Temple's inequality by Wick ordering in two dimensions

(a) A particle in two dimensions has H = −∇² + V with V = x⁴/4 + x²y²/4 + y⁴/10 + 4x² + y² (ħ²/2m = 1). E₀ is its lowest energy. Enclose E₀ from the mean and variance of H in a Gaussian.
(b) As in (a), with V = x⁴ + x²y²/4 + y⁴/10 + 4x² + y².

Bounds are rounded outwards (lower ones down, upper ones up), and energy variances are rounded up. Gaps and percentages come from the rounded numbers as printed.

(a) The ground state is unchanged by every reversal of coordinates that keeps V; let E₁ be the next such level. With V₀ = 4x² + 16y²/9,
  V − V₀ = (1/4)(x² + y²/2 − 2)² + (3/80)(y² − 100/27)² + x² − 368/243
V₀'s first such excited state is the one that grows as y² times its Gaussian, at 2 + 4/3 + 8/3 + 8/3 = 26/3, so E₁ ≥ 26/3 − 368/243 > 71/10 = ρ. If E₁ ≥ ρ, then (H − E₀)(H − ρ) ≥ 0, so a state of mean energy η < ρ and variance σ² gives Temple's bounds η − σ²/(ρ − η) ≤ E₀ ≤ η.

If a Gaussian φ² gives x the variance α, the Wick powers :x²: = x² − α, :x³: = x³ − 3αx and :x⁴: = x⁴ − 6αx² + 3α² are orthogonal, with ⟨(:xⁿ:)²⟩ = n!αⁿ. Mixed powers are their products. In them, the constant term of Hφ/φ is η and the rest gives σ².

Take φ = e^(−21x²/20 − 7y²/12), with variances (5/21, 3/7). Then
  Hφ/φ = x⁴/4 + x²y²/4 + y⁴/10 − 41x²/100 − 13y²/36 + 49/15
    = (1/4):x⁴: + (1/4):x²y²: + (1/10):y⁴: + (19/350):x²: − (2/45):y²: + 2306/735
  σ² = (1/4)²(5000/64827) + (1/4)²(100/2401) + (1/10)²(1944/2401) + (19/350)²(50/441) + (2/45)²(18/49) ≤ 0.0166
with 49% of that from :y⁴:. So η = 2306/735 and E₀ ≥ 2306/735 − 0.0166/(71/10 − 2306/735) > 3.1332.

So 3.1332 ≤ E₀ ≤ 3.1375, a gap of 0.14% of the zero-point energy. Numerically (uncertified) E₀ ≈ 3.13595. On the same scale the lower bound misses it by 0.088%, and the upper by 0.049%.

(b) With V₀ = 49x²/9 + 16y²/9,
  V − V₀ = (x² + y²/8 − 13/18)² + (27/320)(y² − 860/243)² − 3452/2187
V₀'s first such excited state is the one that grows as y² times its Gaussian, at 7/3 + 4/3 + 8/3 + 8/3 = 9, so E₁ ≥ 9 − 3452/2187 > 37/5 = ρ.

Take φ = e^(−5x²/4 − y²/2), with variances (1/5, 1/2). Then
  Hφ/φ = x⁴ + x²y²/4 + y⁴/10 − 9x²/4 + 7/2
    = :x⁴: + (1/4):x²y²: + (1/10):y⁴: − (37/40):x²: + (7/20):y²: + 327/100
  σ² = (24/625) + (1/4)²(1/25) + (1/10)²(3/2) + (37/40)²(2/25) + (7/20)²(1/2) ≤ 0.186
with 37% of that from :x²:. So η = 327/100 and E₀ ≥ 327/100 − 0.186/(37/5 − 327/100) > 3.2249.

Take φ = e^(−7x²/6 − 7y²/12), with variances (3/14, 3/7). Then
  Hφ/φ = x⁴ + x²y²/4 + y⁴/10 − 13x²/9 − 13y²/36 + 7/2
    = :x⁴: + (1/4):x²y²: + (1/10):y⁴: − (13/252):x²: − (127/2520):y²: + 6373/1960
  σ² = (243/4802) + (1/4)²(81/2401) + (1/10)²(1944/2401) + (13/252)²(9/98) + (127/2520)²(18/49) ≤ 0.062
with 82% of that from :x⁴:. So η = 6373/1960 and E₀ ≥ 6373/1960 − 0.062/(37/5 − 6373/1960) > 3.2365.

So 3.2365 ≤ E₀ ≤ 3.2516, a gap of 0.46% of the zero-point energy. Numerically (uncertified) E₀ ≈ 3.24793. On the same scale the lower bounds 3.2249 and 3.2365 miss it by 0.71% and 0.35%, and the upper bounds 3.2700 and 3.2516 by 0.68% and 0.11%.